Temple's bound with a proved gap for a 16-site piece of the square lattice in the Hubbard model

The sites, with one orbital each, lie on a square grid:

 1   2   3   4   5
 6   7   8   9  10
11  12  13
    14  15  16

The 22 nearest-neighbour bonds are 1–2–3–4–5, 6–7–8–9–10, 11–12–13, 14–15–16, 1–6, 2–7, 3–8, 4–9, 5–10, 6–11, 7–12, 8–13, 12–14 and 13–15. The Hamiltonian is H = −t Σ hᵢⱼ + Σ εᵢnᵢ + U Σ nᵢ↑nᵢ↓, where hᵢⱼ = Σσ (c†ᵢσ cⱼσ + h.c.) hops along a bond. Here t = 1 and U = 6, so energies are in units of t. The site energy εᵢ is −2 on site 14, and 0 elsewhere.

With four electrons and total spin 0, this finite lattice model has 5,440 multiplets, with energies E₀ ≤ E₁ ≤ …. We bound E₀ from both sides, using only products of the Hamiltonian with vectors.

Bounds are rounded outwards: lower ones (including Temple's ρ) down, and upper ones (the mean energies) up. Differences and percentages come from the printed numbers.

Temple's inequality says that a state with mean energy m and variance σ² gives E₀ ≥ m − σ²/(ρ − m), provided that m < ρ ≤ E₁. It follows from ⟨(H − E₀)(H − ρ)⟩ ≥ 0. A Ritz value for E₁ is an upper bound, so it can't serve as ρ. But the repulsion is positive, so no level Eⱼ falls as U grows, and at U = 0 all are known. The one-electron levels are −3.2848, −2.6715, −2.1470, −1.3823, −1.2384, −0.8965, −0.4519, −0.2346, 0, 0.2902, 0.5308, 1.0096, 1.3154, 1.8548, 2.2521 and 3.0542. Listing their occupations from the lowest up, the free singlets begin:

level | occupations | energy
E₀ | 22 | −11.9126
E₁ | 211 | −11.3881
E₂ | 202 | −10.8636
E₃ | 121 | −10.7748
E₄ | 2101 | −10.6234
E₅ | 21001 | −10.4795
E₆ | 112 | −10.2503

The free E₁ gives ρ = −11.389, but at U = 6 the best trial state has m = −10.756888, which is above it. So start from E₆ ≥ −10.251 and raise U in steps, with the start and the steps planned from the numerical low spectrum up to the final U. Eⱼ ≥ x means that at most j levels lie below x, so finding i of them in a window under x leaves at most j − i below the window, there and at all larger U. Residuals verify each value to 10⁻⁴ (0.1 s in all, without the planning).

U | known | eigenvalues found below that | conclusion
0.5 | E₆ ≥ −10.251 | −10.2617 | E₅ ≥ −10.262
1.05 | E₅ ≥ −10.262 | −10.2684 | E₄ ≥ −10.269
1.5 | E₄ ≥ −10.269 | −10.2756 | E₃ ≥ −10.276
3.2 | E₃ ≥ −10.276 | −10.2877 | E₂ ≥ −10.288
6 | E₂ ≥ −10.288 | −10.3851 | E₁ ≥ −10.386

So ρ = −10.386 is valid at U = 6, whereas such a chain from E₄ or E₅ is estimated to end near −10.66 or −10.78. The trial states are Lanczos vectors grown from the free ground singlet, which has Σ⟨nᵢ↑nᵢ↓⟩ = 0.0014 + 0.0116 + 0.0202 + 0.0110 + 2×0.0013 + 0.0033 + 0.0252 + 0.0328 + 0.0118 + 0.0011 + 0.0325 + 0.0077 + 0.3333 + 0.0187 + 0.0002 = 0.5134, and so m ≈ −11.9126 + 6×0.5134. The tridiagonal matrix begins with −8.83, −1.70, 3.85, 3.06, 2.12 on its diagonal and 3.47, 4.98, 6.44, 6.89 beside it. Lehmann's bound is Temple's for the vector of the same Krylov space that makes it highest. Widths are shares of the 1.92 that m gains in all.

Lanczos steps | m ≥ E₀ | σ² | ρ − m | Temple | width | Lehmann | width
0 | −8.832 | 12.0 | −1.554 | no bound | – | no bound | –
1 | −10.242 | 3.51 | −0.144 | no bound | – | no bound | –
2 | −10.527 | 0.935 | 0.141 | −17.2 | 348% | −16.1 | 290%
3 | −10.616 | 0.396 | 0.230 | −12.34 | 90% | −11.79 | 61%
4 | −10.663 | 0.305 | 0.277 | −11.77 | 58% | −11.19 | 27%
6 | −10.710 | 0.0978 | 0.324 | −11.02 | 16% | −10.83 | 6.3%
8 | −10.734 | 0.0567 | 0.348 | −10.90 | 8.6% | −10.777 | 2.2%
10 | −10.747 | 0.0276 | 0.361 | −10.824 | 4.0% | −10.764 | 0.89%
12 | −10.7528 | 0.0121 | 0.3668 | −10.786 | 1.7% | −10.7594 | 0.34%
15 | −10.75573 | 0.00310 | 0.36973 | −10.7642 | 0.44% | −10.7573 | 0.082%
20 | −10.75679 | 0.000390 | 0.37079 | −10.7579 | 0.058% | −10.75691 | 0.0063%
25 | −10.756888 | 0.0000128 | 0.370888 | −10.756923 | 0.0018% | −10.756893 | 0.00026%

Taking E₀ ≈ −10.756888, after eight steps the upper bound is off by 0.023 and Temple's by 0.14. The inequality allows the admixed states to sit at ρ, 0.371 above E₀, while their typical excitation energy σ²/(m − E₀) is 0.0567/0.023 ≈ 2.5. Temple's last bound is −10.756923, and Lehmann's best gives −10.756893 ≤ E₀ ≤ −10.756888. This singlet is nondegenerate, with the next at least 0.370888 higher.